Charge transfer with four strictly correlated electrons on 7 sites of a kagome lattice

A finite lattice model has four electrons, at most one per site. Along two unit vectors at 60°, the sites are A (0,0), B (2,0), C (0,1), D (2,1), E (1,2), F (2,2), G (0,3):

  A   B
   C   D
      E F
     G

The Coulomb pair energy 36/r is rounded to w = 36, 21, 18, 14, 12, 10 at squared distances r² = 1, 3, 4, 7, 9, 12. For 0 ≤ x ≤ 0.7 the mean occupations are ρ = A 0.2 + x, B 0.7, C 0.4, D 1 − x, E 0.3 + x, F 1 − x, G 0.4. A plan is a mixture of configurations (lists of occupied sites) with these means, and V(x) is the least mean repulsion of any plan.

The pair energies are
   B  C  D  E  F  G
A 18 36 14 14 10 12
B    21 36 21 18 14
C       18 21 14 18
D          36 36 18
E             36 36
F                21

Lower bounds. For a potential u on the sites, let c be the least of repulsion minus summed u over the 35 configurations. Averaging over a plan gives V(x) ≥ c + Σ u_i ρ_i(x), a line of slope u_A + u_E − u_D − u_F. Each u below is optimal at the stated x, and a configuration that attains c is in brackets.
1. At x = 0, u = (0, 33, 15, 63, 51, 41, 15) has c = 146 − 155 = −9 (ADEF) and Σuρ = 154.4 − 53x, so V ≥ 145.4 − 53x.
2. At x = 0.7, u = (0, 11, 14, 26, 30, 7, 5) has c = 117 − 48 = 69 (ABEF) and Σuρ = 57.3 − 3x, so V ≥ 126.3 − 3x.
3. Lines 1 and 2 cross at x ≈ 0.38, where u = (0, 31, 14, 53, 50, 31, 22) has c = 139 − 134 = 5 (ABDE) and Σuρ = 135.1 − 34x, so V ≥ 140.1 − 34x.
4. Lines 1 and 3 cross at x ≈ 0.28, where u = (0, 32, 14, 61, 49, 39, 14) has c = 139 − 142 = −3 (ABDE) and Σuρ = 148.3 − 51x, so V ≥ 145.3 − 51x.
5. Lines 2 and 3 cross at x ≈ 0.45, where u = (0, 14, 14, 36, 33, 14, 5) has c = 139 − 83 = 56 (ABDE) and Σuρ = 77.3 − 17x, so V ≥ 133.3 − 17x.
6. Lines 3 and 4 cross at x ≈ 0.31, where u = (0, 32, 14, 54, 50, 32, 22) has c = 139 − 136 = 3 (ABDE) and Σuρ = 137.8 − 36x, so V ≥ 140.8 − 36x.

Upper bounds. At both ends, and wherever the highest line changes, a plan attains it:
x = 0: 0.4 BDFG + 0.3 BCDF + 0.2 ADEF + 0.1 CDEF costs 0.4·143 + 0.3·143 + 0.2·146 + 0.1·161 = 145.4.
Lines 1 and 4, x = 0.1/2 = 0.05: 0.35 BDFG + 0.25 ADEF + 0.25 BCDF + 0.05 BCDE + 0.05 BCEF + 0.05 CDFG costs 0.35·143 + 0.25·146 + 0.25·143 + 0.05·153 + 0.05·131 + 0.05·125 = 142.75.
Lines 4 and 6, x = 4.5/15 = 0.3: 0.3 ABDE + 0.3 CDFG + 0.2 ABEF + 0.1 BCEF + 0.1 BDFG costs 0.3·139 + 0.3·125 + 0.2·117 + 0.1·131 + 0.1·143 = 130.
Lines 6 and 3, x = 0.7/2 = 0.35: 0.3 ABEF + 0.3 CDFG + 0.25 ABDE + 0.05 BCDG + 0.05 BCEF + 0.05 BDEG costs 0.3·117 + 0.3·125 + 0.25·139 + 0.05·125 + 0.05·131 + 0.05·161 = 128.2.
Lines 3 and 5, x = 6.8/17 = 0.4: 0.3 ABEF + 0.2 ABDE + 0.2 CDFG + 0.1 ADEG + 0.1 BCDG + 0.1 BCEF costs 0.3·117 + 0.2·139 + 0.2·125 + 0.1·130 + 0.1·125 + 0.1·131 = 126.5.
Lines 5 and 2, x = 7/14 = 0.5: 0.4 ABEF + 0.2 ADEG + 0.2 BCDG + 0.1 ACDE + 0.1 BCEF costs 0.4·117 + 0.2·130 + 0.2·125 + 0.1·139 + 0.1·131 = 124.8.
x = 0.7: 0.4 ABEG + 0.3 ACDE + 0.2 ABEF + 0.1 BCEF costs 0.4·115 + 0.3·139 + 0.2·117 + 0.1·131 = 124.2.
Mixing neighbouring plans attains it in between, so V is exact throughout. Its greatest sag below its end-to-end chord is 6.79, and relative to that the largest gap was 29% with 2 lines, 11% with 3 or 4 and 1.3% with 5.

At a kink two potentials are optimal, so their difference stops a combination of counts n from fluctuating:
x | slope | in every optimal plan
0.05 | −53 → −51 | 2n(A) + n(BCG) = 2
0.3 | −51 → −36 | 8n(G) + n(E) − 7n(DF) = −6, and also n(EG) = 1
0.35 | −36 → −34 | n(BDF) = 2
0.4 | −34 → −17 | n(AC) = 1
0.5 | −17 → −3 | 10n(D) + 7n(F) + 3n(BE) = 13, and also n(DF) = 1
For any bias b between −34 and −17, V(x) − bx is least at x = 0.4.